# Selected configuration interaction with a rigorous bound on everything left out: 5 electrons in 5 orbitals of F···H···AlH₂ with H1 0.94 Å from F and 2.84 Å from Al

The reacting complex F···H···AlH₂, with H1 0.94 Å from F and 2.84 Å from Al, in a straight line. Bond lengths in Å: Al–H4 1.55. We keep 5 electrons in 5 localized ROHF/6-31G* orbitals of the doublet, and freeze the other 20. Filled in the mean field: 1 = σ(H1–F), 2 = σ(Al–H4). Half filled: 3 = sp(Al). Empty: 4 = σ*(Al–H4), 5 = σ*(H1–F). The exchange integrals (pq|pq) listed below are rounded up, to keep the repulsion positive.

H = Σ h_pq E_pq + ½ Σ (pq|rs) (E_pq E_rs − δ_qr E_ps), where E_pq = a†_p↑ a_q↑ + a†_p↓ a_q↓. It is defined by these rounded integrals, in units of 10 millihartree, with h_pq = h_qp and (pq|rs) = (qp|rs) = (rs|pq). Any others are zero.
h11 = −251, h22 = −156, h33 = −127, h44 = −94, h55 = −127, h13 = 3, h14 = −1, h15 = 8, h23 = −1, h24 = 6, h34 = −7, h35 = −9, h45 = 4
(11|11) = 93, (11|22) = 13, (11|33) = 22, (11|44) = 14, (11|55) = 72, (22|22) = 54, (22|33) = 27, (22|44) = 45, (22|55) = 15, (33|33) = 37, (33|44) = 27, (33|55) = 25, (44|44) = 41, (44|55) = 16, (55|55) = 65
(13|13) = 1, (14|14) = 1, (15|15) = 19, (23|23) = 3, (24|24) = 11, (25|25) = 1, (34|34) = 3, (35|35) = 3, (45|45) = 1
(11|13) = −5, (11|14) = 1, (11|15) = −13, (11|23) = 2, (11|24) = 1, (11|34) = −1, (11|35) = 9, (22|13) = 1, (22|15) = 1, (22|23) = −5, (22|24) = −9, (22|34) = 6, (22|35) = −3, (22|45) = −1, (33|13) = 1, (33|15) = 2, (33|23) = 3, (33|24) = 2, (33|25) = −1, (33|35) = −2, (44|13) = 1, (44|15) = 1, (44|23) = −3, (44|24) = −8, (44|34) = 4, (44|35) = −3, (55|13) = −2, (55|14) = 1, (55|15) = −2, (55|23) = 2, (55|24) = 1, (55|34) = −1, (55|35) = 7
(13|15) = 3, (13|35) = −1, (15|35) = −1, (23|24) = 3, (23|25) = −1, (23|34) = −1, (24|25) = −1, (24|34) = −2, (34|45) = −1

Proved bounds are rounded outwards, and the gaps between them come from the printed numbers. Means, estimates and other approximate numbers below are rounded one at a time, so a list of them can miss its exact total in the last digit, and one that shows as zero may just be small.

Let E be the lowest energy of 5 electrons with total spin 1/2. Diagonalizing H among a few configurations gives an upper bound, and second-order perturbation theory estimates what the others add. The aim is to turn that estimate into a lower bound, without using any matrix element between two of the others. Write n1 = E_11, T12 = E_12 + E_21 and so on.

## A cheap bound that depends only on the occupations

Let δn = n − (2, 2, 1, 0, 0), and let X_pq be δn_p for p = q and T_pq for p < q. Let W = ½ Σ (pq|rs) X_pq X_rs, summed over p ≤ q and r ≤ s. Then H − W is a one-electron operator, which is h plus the mean field's Hartree potential, less its Hartree energy and the self-interaction ½ Σ (pr|rq) E_pq:
H − W = −685 − 74 δn1 − 29.5 δn2 − 15.5 δn3 + 22.5 δn4 + 27.5 δn5 − 1.5 T13 + 0.5 T14 − 6 T15 − 2 T23 + T24 − T25 − 0.5 T34 − 2 T35 + 2.5 T45
Completing the square on each T in W leaves a screened repulsion between the δn alone. Rounded, with its diagonal lowered until an exact Cholesky factorization shows that W − W′ is a sum of squares, it is
W′ = 27 δn1² + 15.5 δn2² + 15 δn3² + 13 δn4² + 21.5 δn5² + 27 δn1 δn2 + 27 δn1 δn3 + 26 δn1 δn4 + 49 δn1 δn5 + 28 δn2 δn3 + 29 δn2 δn4 + 27 δn2 δn5 + 26 δn3 δn4 + 27 δn3 δn5 + 26 δn4 δn5
Squaring a_p ± a_q and its adjoint shows that ±T_pq is at most n_p + n_q, at most 4 − n_p − n_q, and so at most 2. Bound each T in H − W by the first of these if the mean field puts fewer than two electrons in p and q, by the second if it puts more, and otherwise by 2. Then H ≥ M, where
M = −708 − 72.5 δn1 − 27.5 δn2 − 14.5 δn3 + 19.5 δn4 + 23 δn5 + W′

From here on, write the occupations in a row, and measure energies from that of the mean-field determinant 22100, which is −648. M is −60 there, so it is a poor bound by itself. But it is positive for most occupations, and only five of the 51 ways to occupy the orbitals with this spin have M ≤ 0:
22100: −60, 22010: −24, 22001: −13, 21200: −44.5, 21110: −13.5

## Completing the square on the coupling

Let P project on some chosen occupations, with all their spin couplings, and Q on the rest. Take an energy L below the M of all the rest, and let D = Q (M − L) Q and C = Q H P. Then
H − L = (D + C)† D⁻¹ (D + C) + Q (H − M) Q + [P (H − L) P − C† D⁻¹ C].
The first two terms are nonnegative, so E ≥ L whenever the small matrix in brackets is. That matrix is second-order perturbation theory, with M in its denominators in place of the true energies. In each round below, the matrix in brackets was checked to be positive in exact arithmetic, and the upper bound, which is the lowest eigenvalue of PHP rounded up, was checked too. We stop if the two bounds differ by less than 1 millihartree plus 12% of the upper bound's size. Start with P as the occupations just listed.

## Round 1

P has six states. The upper bound is −0.14, and the highest L that works is −7.72. The lowest eigenvector x of the matrix in brackets has its main weights of about 0.97 on 22100 and 0.02 on 21200.
For the main occupations outside P, the table shows the length v of the part of Hx that has them, the mean energy H̄ of that part, and how much it lowers the energy of x in perturbation theory and in the bound. The table has up to ten of them, those for which its last column is largest.

| occupations | v | H̄ | M | v²/(H̄ − L) | v²/(M − L) |
| --- | --- | --- | --- | --- | --- |
| 21101 | 1.46 | 88.2 | 0.5 | 0.02 | 0.26 |
| 21020 | 1.12 | 95.0 | 21.5 | 0.01 | 0.04 |
| 20210 | 5.18 | 92.0 | 2 | 0.27 | 2.76 |
| 20201 | 1.25 | 153.0 | 19 | 0.01 | 0.06 |
| 20120 | 10.59 | 113.0 | 32 | 0.93 | 2.82 |
| 12200 | 1.00 | 93.0 | 13 | 0.01 | 0.05 |
| 12101 | 1.36 | 103.4 | 35 | 0.02 | 0.04 |
| 02201 | 2.98 | 224.0 | 113 | 0.04 | 0.07 |
| 02102 | 18.79 | 230.0 | 129 | 1.49 | 2.58 |
| 01202 | 2.98 | 260.0 | 144.5 | 0.03 | 0.06 |

Summed over everything outside P, with unrounded values, the energy of x is lowered by about 2.85 in perturbation theory and by 8.83 in the bound.
In the table, the difference is largest for 20210, 20120 and 02102, so move those into P.

## Round 2

P has nine states. The upper bound is −2.82, and the highest L that works is −3.98. The lowest eigenvector x of the matrix in brackets has its main weights of about 0.98 on 22100.

| occupations | v | H̄ | M | v²/(H̄ − L) | v²/(M − L) |
| --- | --- | --- | --- | --- | --- |
| 21101 | 1.46 | 88.0 | 0.5 | 0.02 | 0.48 |
| 21020 | 2.15 | 95.0 | 21.5 | 0.05 | 0.18 |
| 20201 | 0.93 | 153.0 | 19 | 0.01 | 0.04 |
| 20111 | 1.88 | 152.0 | 48 | 0.02 | 0.07 |
| 20102 | 0.87 | 263.0 | 81 | 0.00 | 0.01 |
| 12200 | 1.09 | 93.0 | 13 | 0.01 | 0.07 |
| 12101 | 2.35 | 118.6 | 35 | 0.05 | 0.14 |
| 12002 | 0.73 | 159.0 | 76 | 0.00 | 0.01 |
| 02201 | 3.76 | 224.0 | 113 | 0.06 | 0.12 |
| 00122 | 2.81 | 345.0 | 221 | 0.02 | 0.04 |

Summed over everything outside P, with unrounded values, the energy of x is lowered by about 0.26 in perturbation theory and by 1.17 in the bound.
In the table, the difference is largest for 21101, 21020 and 12101, so move those into P.

## Round 3

P has 14 states. The upper bound is −2.93, and the highest L that works is −3.28. The lowest eigenvector x of the matrix in brackets has its main weights of about 0.98 on 22100.

Summed over everything outside P, with unrounded values, the energy of x is lowered by about 0.14 in perturbation theory and by 0.36 in the bound.
The two bounds are now close, so stop here.

## Result

So −651.28 ≤ E ≤ −650.93 is proved for this Hamiltonian. The window is 0.35 wide (about 3.5 millihartree), against the 2.93 by which the upper bound lies below the mean-field determinant. Diagonalizing in floating point gives E ≈ −651.07, which isn't part of the proof.

# The same method for 5 electrons in 5 orbitals of F···H···AlH₂ with H1 1.16 Å from F and 1.78 Å from Al

The reacting complex F···H···AlH₂, with H1 1.16 Å from F and 1.78 Å from Al, in a straight line. Bond lengths in Å: Al–H4 1.55. We keep 5 electrons in 5 localized ROHF/6-31G* orbitals of the doublet, and freeze the other 20. Filled in the mean field: 1 = σ(H1–F), 2 = σ(Al–H4). Half filled: 3 = s(H1) + p(F) + sp(Al). Empty: 4 = σ*(Al–H4), 5 = σ*(F–H1–Al). The exchange integrals (pq|pq) listed below are rounded up, to keep the repulsion positive.

H = Σ h_pq E_pq + ½ Σ (pq|rs) (E_pq E_rs − δ_qr E_ps), where E_pq = a†_p↑ a_q↑ + a†_p↓ a_q↓. It is defined by these rounded integrals, in millihartree, with h_pq = h_qp and (pq|rs) = (qp|rs) = (rs|pq). Any others are zero.
h11 = −2263, h22 = −1647, h33 = −1603, h44 = −1025, h55 = −1280, h12 = −18, h13 = 68, h14 = −20, h15 = 43, h23 = −41, h24 = 45, h25 = −16, h34 = −50, h35 = 168, h45 = −80
(11|11) = 728, (11|22) = 175, (11|33) = 439, (11|44) = 190, (11|55) = 543, (22|22) = 543, (22|33) = 244, (22|44) = 445, (22|55) = 229, (33|33) = 408, (33|44) = 254, (33|55) = 410, (44|44) = 410, (44|55) = 239, (55|55) = 522
(12|12) = 2, (13|13) = 119, (14|14) = 3, (15|15) = 127, (23|23) = 19, (24|24) = 101, (25|25) = 11, (34|34) = 20, (35|35) = 89, (45|45) = 13
(11|12) = −1, (11|13) = −132, (11|14) = 7, (11|15) = 11, (11|23) = 32, (11|24) = 14, (11|25) = 2, (11|34) = −11, (11|35) = −170, (22|12) = −7, (22|13) = 35, (22|14) = 10, (22|15) = −6, (22|23) = −45, (22|24) = −94, (22|25) = −11, (22|34) = 48, (22|35) = 48, (22|45) = 36, (33|12) = 6, (33|13) = −1, (33|15) = −9, (33|23) = 30, (33|24) = 18, (33|25) = 14, (33|34) = −6, (33|35) = −42, (33|45) = 3, (44|12) = −4, (44|13) = 35, (44|14) = 5, (44|15) = −9, (44|23) = −30, (44|24) = −78, (44|25) = −9, (44|34) = 29, (44|35) = 42, (44|45) = 21, (55|12) = 6, (55|13) = −10, (55|14) = 4, (55|15) = −76, (55|23) = 29, (55|24) = 18, (55|25) = 8, (55|34) = −6, (55|35) = −99, (55|45) = −2
(12|13) = 8, (12|15) = −6, (12|23) = 4, (12|24) = 6, (12|25) = 3, (12|34) = −1, (12|35) = 2, (13|14) = −4, (13|15) = −88, (13|23) = 4, (13|24) = 4, (13|25) = 7, (13|34) = 1, (13|35) = 61, (13|45) = −1, (14|23) = −1, (14|24) = −4, (14|34) = 5, (14|35) = −3, (14|45) = 3, (15|23) = −4, (15|24) = −2, (15|25) = −1, (15|34) = 1, (15|35) = −3, (15|45) = 4, (23|24) = 29, (23|25) = 11, (23|34) = −5, (23|35) = −5, (23|45) = −1, (24|25) = 18, (24|34) = −22, (24|35) = 2, (24|45) = −13, (25|34) = 1, (25|35) = 7, (25|45) = 3, (34|35) = 4, (34|45) = 14, (35|45) = 2

Let E be the lowest energy of 5 electrons with total spin 1/2.

## A cheap bound that depends only on the occupations

Let δn = n − (2, 2, 1, 0, 0), and let X_pq be δn_p for p = q and T_pq for p < q. Let W = ½ Σ (pq|rs) X_pq X_rs, summed over p ≤ q and r ≤ s. Then H − W is a one-electron operator, which is h plus the mean field's Hartree potential, less its Hartree energy and the self-interaction ½ Σ (pr|rq) E_pq:
H − W = −6593.5 − 507.5 δn1 − 305 δn2 − 156.5 δn3 + 225.5 δn4 + 293 δn5 − 23.5 T12 − 63.5 T13 + 2.5 T14 + 43 T15 − 26 T23 − 10 T24 − 6.5 T25 − 7 T34 − 16 T35 − 25.5 T45
Completing the square on each T in W leaves a screened repulsion between the δn alone. Rounded, with its diagonal lowered until an exact Cholesky factorization shows that W − W′ is a sum of squares, it is
W′ = 169.5 δn1² + 153.5 δn2² + 157 δn3² + 151.5 δn4² + 165.5 δn5² + 308 δn1 δn2 + 321 δn1 δn3 + 292 δn1 δn4 + 322 δn1 δn5 + 295 δn2 δn3 + 295 δn2 δn4 + 312 δn2 δn5 + 286 δn3 δn4 + 317 δn3 δn5 + 299 δn4 δn5
Squaring a_p ± a_q and its adjoint shows that ±T_pq is at most n_p + n_q, at most 4 − n_p − n_q, and so at most 2. Bound each T in H − W by the first of these if the mean field puts fewer than two electrons in p and q, by the second if it puts more, and otherwise by 2. Then H ≥ M, where
M = −6830 − 420.5 δn1 − 255.5 δn2 − 90 δn3 + 193 δn4 + 251.5 δn5 + W′

From here on, write the occupations in a row, and measure energies from that of the mean-field determinant 22100, which is −6228. M is −602 there, so it is a poor bound by itself. But it is positive for most occupations, and only seven of the 51 ways to occupy the orbitals with this spin have M ≤ 0:
22100: −602, 22010: −296.5, 22001: −255, 21200: −421, 21110: −143.5, 21101: −88, 12200: −266

## Completing the square on the coupling

In each round below, the matrix in brackets was checked to be positive in exact arithmetic, and the upper bound, which is the lowest eigenvalue of PHP rounded up, was checked too. Start with P as the occupations just listed.

## Round 1

P has nine states. The upper bound is −0.1, and the highest L that works is −108.1. The lowest eigenvector x of the matrix in brackets has its main weights of about 0.97 on 22100 and 0.03 on 12200.

| occupations | v | H̄ | M | v²/(H̄ − L) | v²/(M − L) |
| --- | --- | --- | --- | --- | --- |
| 21020 | 20.8 | 1034 | 179 | 0.4 | 1.5 |
| 20210 | 33.6 | 990 | 40.5 | 1.0 | 7.6 |
| 20201 | 10.2 | 1560 | 110 | 0.1 | 0.5 |
| 20120 | 98.5 | 1188 | 335 | 7.5 | 21.9 |
| 20111 | 25.0 | 1491 | 369.5 | 0.4 | 1.3 |
| 12101 | 99.3 | 968 | 83 | 9.2 | 51.6 |
| 11201 | 16.9 | 1168 | 256 | 0.2 | 0.8 |
| 10220 | 16.7 | 1639 | 685 | 0.2 | 0.4 |
| 02201 | 97.7 | 1515 | 432 | 5.9 | 17.7 |
| 02102 | 127.0 | 1930 | 794 | 7.9 | 17.9 |

Summed over everything outside P, with unrounded values, the energy of x is lowered by about 33.1 in perturbation theory and by 122.5 in the bound.
In the table, the difference is largest for 20120, 12101, 02201 and 02102, so move those into P.

## Round 2

P has 14 states. The upper bound is −28.4, and the highest L that works is −55.6. The lowest eigenvector x of the matrix in brackets has its main weights of about 0.93 on 22100 and 0.05 on 21200.

| occupations | v | H̄ | M | v²/(H̄ − L) | v²/(M − L) |
| --- | --- | --- | --- | --- | --- |
| 21020 | 18.7 | 1034 | 179 | 0.3 | 1.5 |
| 21002 | 19.9 | 1458 | 256 | 0.3 | 1.3 |
| 20210 | 57.8 | 990 | 40.5 | 3.2 | 34.8 |
| 20201 | 14.2 | 1560 | 110 | 0.1 | 1.2 |
| 20111 | 35.8 | 1488 | 369.5 | 0.8 | 3.0 |
| 20102 | 11.1 | 2197 | 440 | 0.1 | 0.2 |
| 11201 | 19.7 | 1242 | 256 | 0.3 | 1.2 |
| 10121 | 14.8 | 2140 | 1026 | 0.1 | 0.2 |
| 01202 | 29.5 | 2123 | 959 | 0.4 | 0.9 |
| 00122 | 20.3 | 3096 | 1743 | 0.1 | 0.2 |

Summed over everything outside P, with unrounded values, the energy of x is lowered by about 6.0 in perturbation theory and by 45.3 in the bound.
In the table, the difference is largest for 20210, so move that into P.

## Round 3

P has 15 states. The upper bound is −29.4, and the highest L that works is −38.8. The lowest eigenvector x of the matrix in brackets has its main weights of about 0.97 on 22100.

| occupations | v | H̄ | M | v²/(H̄ − L) | v²/(M − L) |
| --- | --- | --- | --- | --- | --- |
| 21020 | 26.8 | 1034 | 179 | 0.7 | 3.3 |
| 21002 | 6.8 | 1458 | 256 | 0.0 | 0.2 |
| 20201 | 14.4 | 1560 | 110 | 0.1 | 1.4 |
| 20111 | 36.6 | 1498 | 369.5 | 0.9 | 3.3 |
| 20102 | 9.9 | 2197 | 440 | 0.0 | 0.2 |
| 12110 | 4.7 | 1117 | 40.5 | 0.0 | 0.3 |
| 11201 | 12.9 | 1188 | 256 | 0.1 | 0.6 |
| 10121 | 14.7 | 2139 | 1026 | 0.1 | 0.2 |
| 02210 | 9.1 | 1869 | 388.5 | 0.0 | 0.2 |
| 00122 | 18.9 | 3096 | 1743 | 0.1 | 0.2 |

Summed over everything outside P, with unrounded values, the energy of x is lowered by about 2.4 in perturbation theory and by 10.6 in the bound.
In the table, the difference is largest for 21020, 20201 and 20111, so move those into P.

## Round 4

P has 19 states. The upper bound is −30.8, and the highest L that works is −33.5. The lowest eigenvector x of the matrix in brackets has its main weights of about 0.97 on 22100.

Summed over everything outside P, with unrounded values, the energy of x is lowered by about 0.8 in perturbation theory and by 2.8 in the bound.
The two bounds are now close, so stop here.

## Result

So −6261.5 ≤ E ≤ −6258.8 is proved for this Hamiltonian. The window is 2.7 millihartree wide, against the 30.8 by which the upper bound lies below the mean-field determinant. Diagonalizing in floating point gives E ≈ −6259.6, which isn't part of the proof.

# The same method for two Al–H σ bonds and one unpaired electron of F···H···AlH₂ with H1 1.63 Å from F and 1.60 Å from Al

The reacting complex F···H···AlH₂, with H1 1.63 Å from F and 1.60 Å from Al, in a straight line. Bond lengths in Å: Al–H4 1.55. We keep 5 electrons in 5 localized ROHF/6-31G* orbitals of the doublet, and freeze the other 20. Filled in the mean field: 1 = σ(H1–Al), 2 = σ(Al–H4). Half filled: 3 = p(F). Empty: 4 = σ*(Al–H4), 5 = σ*(H1–Al). The exchange integrals (pq|pq) listed below are rounded up, to keep the repulsion positive.

H = Σ h_pq E_pq + ½ Σ (pq|rs) (E_pq E_rs − δ_qr E_ps), where E_pq = a†_p↑ a_q↑ + a†_p↓ a_q↓. It is defined by these rounded integrals, in millihartree, with h_pq = h_qp and (pq|rs) = (qp|rs) = (rs|pq). Any others are zero.
h11 = −1816, h22 = −1629, h33 = −1622, h44 = −1039, h55 = −1145, h12 = −37, h13 = 45, h14 = −30, h15 = −119, h23 = −18, h24 = 44, h25 = 55, h34 = −18, h35 = 2, h45 = 110
(11|11) = 534, (11|22) = 223, (11|33) = 337, (11|44) = 248, (11|55) = 452, (22|22) = 553, (22|33) = 144, (22|44) = 456, (22|55) = 256, (33|33) = 859, (33|44) = 157, (33|55) = 266, (44|44) = 419, (44|55) = 268, (55|55) = 425
(12|12) = 4, (13|13) = 57, (14|14) = 13, (15|15) = 107, (23|23) = 3, (24|24) = 108, (25|25) = 15, (34|34) = 3, (35|35) = 17, (45|45) = 20
(11|13) = 46, (11|14) = −12, (11|15) = 111, (11|23) = 7, (11|24) = 27, (11|25) = −31, (11|34) = −3, (11|35) = 18, (11|45) = −23, (22|12) = 1, (22|13) = 27, (22|14) = 29, (22|15) = −26, (22|23) = −18, (22|24) = −106, (22|25) = 12, (22|34) = 16, (22|35) = −18, (22|45) = −28, (33|12) = −8, (33|13) = −145, (33|14) = −6, (33|15) = 47, (33|23) = 26, (33|24) = 11, (33|25) = −12, (33|34) = −13, (33|35) = 83, (33|45) = −13, (44|12) = 2, (44|13) = 30, (44|14) = 18, (44|15) = −22, (44|23) = −13, (44|24) = −84, (44|25) = 6, (44|34) = 12, (44|35) = −17, (44|45) = −18, (55|12) = 1, (55|13) = 45, (55|14) = −6, (55|15) = 90, (55|23) = 2, (55|24) = 24, (55|25) = −21, (55|34) = −1, (55|35) = 9, (55|45) = −16
(12|13) = 4, (12|14) = 4, (12|15) = −8, (12|23) = 1, (12|24) = 8, (12|25) = −4, (12|34) = 1, (12|35) = −3, (12|45) = −4, (13|15) = 5, (13|23) = −6, (13|24) = 5, (13|25) = −5, (13|34) = 3, (13|35) = −19, (13|45) = −2, (14|15) = −10, (14|24) = −5, (14|25) = −3, (14|34) = 4, (14|35) = −2, (14|45) = −11, (15|23) = 1, (15|24) = −2, (15|25) = −5, (15|34) = −3, (15|35) = 23, (15|45) = −6, (23|24) = 9, (23|25) = −3, (23|34) = −1, (23|35) = 3, (23|45) = −1, (24|25) = −13, (24|34) = −7, (24|35) = −1, (24|45) = 7, (25|34) = −1, (25|35) = −1, (25|45) = 11, (34|35) = −2, (34|45) = −5, (35|45) = −1

Let E be the lowest energy of 5 electrons with total spin 1/2.

## A cheap bound that depends only on the occupations

Let δn = n − (2, 2, 1, 0, 0), and let X_pq be δn_p for p = q and T_pq for p < q. Let W = ½ Σ (pq|rs) X_pq X_rs, summed over p ≤ q and r ≤ s. Then H − W is a one-electron operator, which is h plus the mean field's Hartree potential, less its Hartree energy and the self-interaction ½ Σ (pr|rq) E_pq:
H − W = −5922 − 322.5 δn1 − 274.5 δn2 − 270.5 δn3 + 244.5 δn4 + 245 δn5 − 35.5 T12 + 81.5 T13 − 7.5 T14 + 14.5 T15 − 16 T23 − 15 T24 + 8.5 T25 − 8.5 T34 + 40.5 T35 + 24.5 T45
Completing the square on each T in W leaves a screened repulsion between the δn alone. Rounded, with its diagonal lowered until an exact Cholesky factorization shows that W − W′ is a sum of squares, it is
W′ = 153.5 δn1² + 172 δn2² + 157.5 δn3² + 153.5 δn4² + 150 δn5² + 275 δn1 δn2 + 302 δn1 δn3 + 277 δn1 δn4 + 292 δn1 δn5 + 264 δn2 δn3 + 311 δn2 δn4 + 282 δn2 δn5 + 270 δn3 δn4 + 289 δn3 δn5 + 281 δn4 δn5
Squaring a_p ± a_q and its adjoint shows that ±T_pq is at most n_p + n_q, at most 4 − n_p − n_q, and so at most 2. Bound each T in H − W by the first of these if the mean field puts fewer than two electrons in p and q, by the second if it puts more, and otherwise by 2. Then H ≥ M, where
M = −6159.5 − 205.5 δn1 − 223 δn2 − 222 δn3 + 211.5 δn4 + 180 δn5 + W′

From here on, write the occupations in a row, and measure energies from that of the mean-field determinant 22100, which is −5639. M is −520.5 there, so it is a poor bound by itself. But it is positive for most occupations, and only 13 of the 51 ways to occupy the orbitals with this spin have M ≤ 0:
22100: −520.5, 22010: −46, 22001: −100, 21200: −454, 21110: −71.5, 21101: −77.5, 12200: −528, 12110: −73.5, 12101: −123.5, 11210: −75, 11201: −77, 02210: −83, 02201: −129

## Completing the square on the coupling

In each round below, the matrix in brackets was checked to be positive in exact arithmetic, and the upper bound, which is the lowest eigenvalue of PHP rounded up, was checked too. Start with P as the occupations just listed.

## Round 1

P has 19 states. The upper bound is −1.4, and the highest L that works is −64.0. The lowest eigenvector x of the matrix in brackets has its main weights of about 0.99 on 22100.

| occupations | v | H̄ | M | v²/(H̄ − L) | v²/(M − L) |
| --- | --- | --- | --- | --- | --- |
| 20210 | 12.9 | 1145 | 34 | 0.1 | 1.7 |
| 20120 | 107.7 | 1154 | 406.5 | 9.5 | 24.7 |
| 20111 | 19.1 | 1335 | 403.5 | 0.3 | 0.8 |
| 20102 | 15.3 | 1780 | 445.5 | 0.1 | 0.5 |
| 12002 | 22.6 | 1486 | 318 | 0.3 | 1.3 |
| 11120 | 7.7 | 1201 | 369.5 | 0.0 | 0.1 |
| 11102 | 8.2 | 1218 | 320.5 | 0.1 | 0.2 |
| 02120 | 13.2 | 1857 | 433.5 | 0.1 | 0.4 |
| 02111 | 14.7 | 1415 | 342.5 | 0.1 | 0.5 |
| 02102 | 109.3 | 1241 | 296.5 | 9.2 | 33.1 |

Summed over everything outside P, with unrounded values, the energy of x is lowered by about 20.0 in perturbation theory and by 63.7 in the bound.
In the table, the difference is largest for 20120 and 02102, so move those into P.

## Round 2

P has 21 states. The upper bound is −20.5, and the highest L that works is −33.7. The lowest eigenvector x of the matrix in brackets has its main weights of about 0.96 on 22100.

| occupations | v | H̄ | M | v²/(H̄ − L) | v²/(M − L) |
| --- | --- | --- | --- | --- | --- |
| 20210 | 25.7 | 1145 | 34 | 0.6 | 9.8 |
| 20111 | 28.4 | 1336 | 403.5 | 0.6 | 1.8 |
| 20102 | 13.5 | 1780 | 445.5 | 0.1 | 0.4 |
| 12002 | 38.3 | 1486 | 318 | 1.0 | 4.2 |
| 11120 | 12.9 | 1188 | 369.5 | 0.1 | 0.4 |
| 11102 | 14.9 | 1215 | 320.5 | 0.2 | 0.6 |
| 02120 | 10.8 | 1857 | 433.5 | 0.1 | 0.2 |
| 02111 | 21.3 | 1416 | 342.5 | 0.3 | 1.2 |
| 01202 | 10.4 | 1572 | 323 | 0.1 | 0.3 |
| 00122 | 22.0 | 2351 | 1211.5 | 0.2 | 0.4 |

Summed over everything outside P, with unrounded values, the energy of x is lowered by about 3.4 in perturbation theory and by 20.1 in the bound.
In the table, the difference is largest for 20210 and 12002, so move those into P.

## Round 3

P has 23 states. The upper bound is −21.4, and the highest L that works is −26.6. The lowest eigenvector x of the matrix in brackets has its main weights of about 0.98 on 22100.

| occupations | v | H̄ | M | v²/(H̄ − L) | v²/(M − L) |
| --- | --- | --- | --- | --- | --- |
| 21020 | 10.4 | 1465 | 393 | 0.1 | 0.3 |
| 20201 | 3.6 | 1557 | 76 | 0.0 | 0.1 |
| 20111 | 28.0 | 1336 | 403.5 | 0.6 | 1.8 |
| 20102 | 13.4 | 1780 | 445.5 | 0.1 | 0.4 |
| 11120 | 13.0 | 1195 | 369.5 | 0.1 | 0.4 |
| 11111 | 5.4 | 990 | 322.5 | 0.0 | 0.1 |
| 11102 | 14.7 | 1209 | 320.5 | 0.2 | 0.6 |
| 02120 | 11.3 | 1857 | 433.5 | 0.1 | 0.3 |
| 02111 | 21.3 | 1416 | 342.5 | 0.3 | 1.2 |
| 00122 | 20.4 | 2351 | 1211.5 | 0.2 | 0.3 |

Summed over everything outside P, with unrounded values, the energy of x is lowered by about 1.7 in perturbation theory and by 5.8 in the bound.
In the table, the difference is largest for 20111, 20102, 11120, 11102 and 02111, so move those into P.

## Round 4

P has 32 states. The upper bound is −22.4, and the highest L that works is −24.2. The lowest eigenvector x of the matrix in brackets has its main weights of about 0.98 on 22100.

Summed over everything outside P, with unrounded values, the energy of x is lowered by about 0.5 in perturbation theory and by 1.8 in the bound.
The two bounds are now close, so stop here.

## Result

So −5663.2 ≤ E ≤ −5661.4 is proved for this Hamiltonian. The window is 1.8 millihartree wide, against the 22.4 by which the upper bound lies below the mean-field determinant. Diagonalizing in floating point gives E ≈ −5662.0, which isn't part of the proof.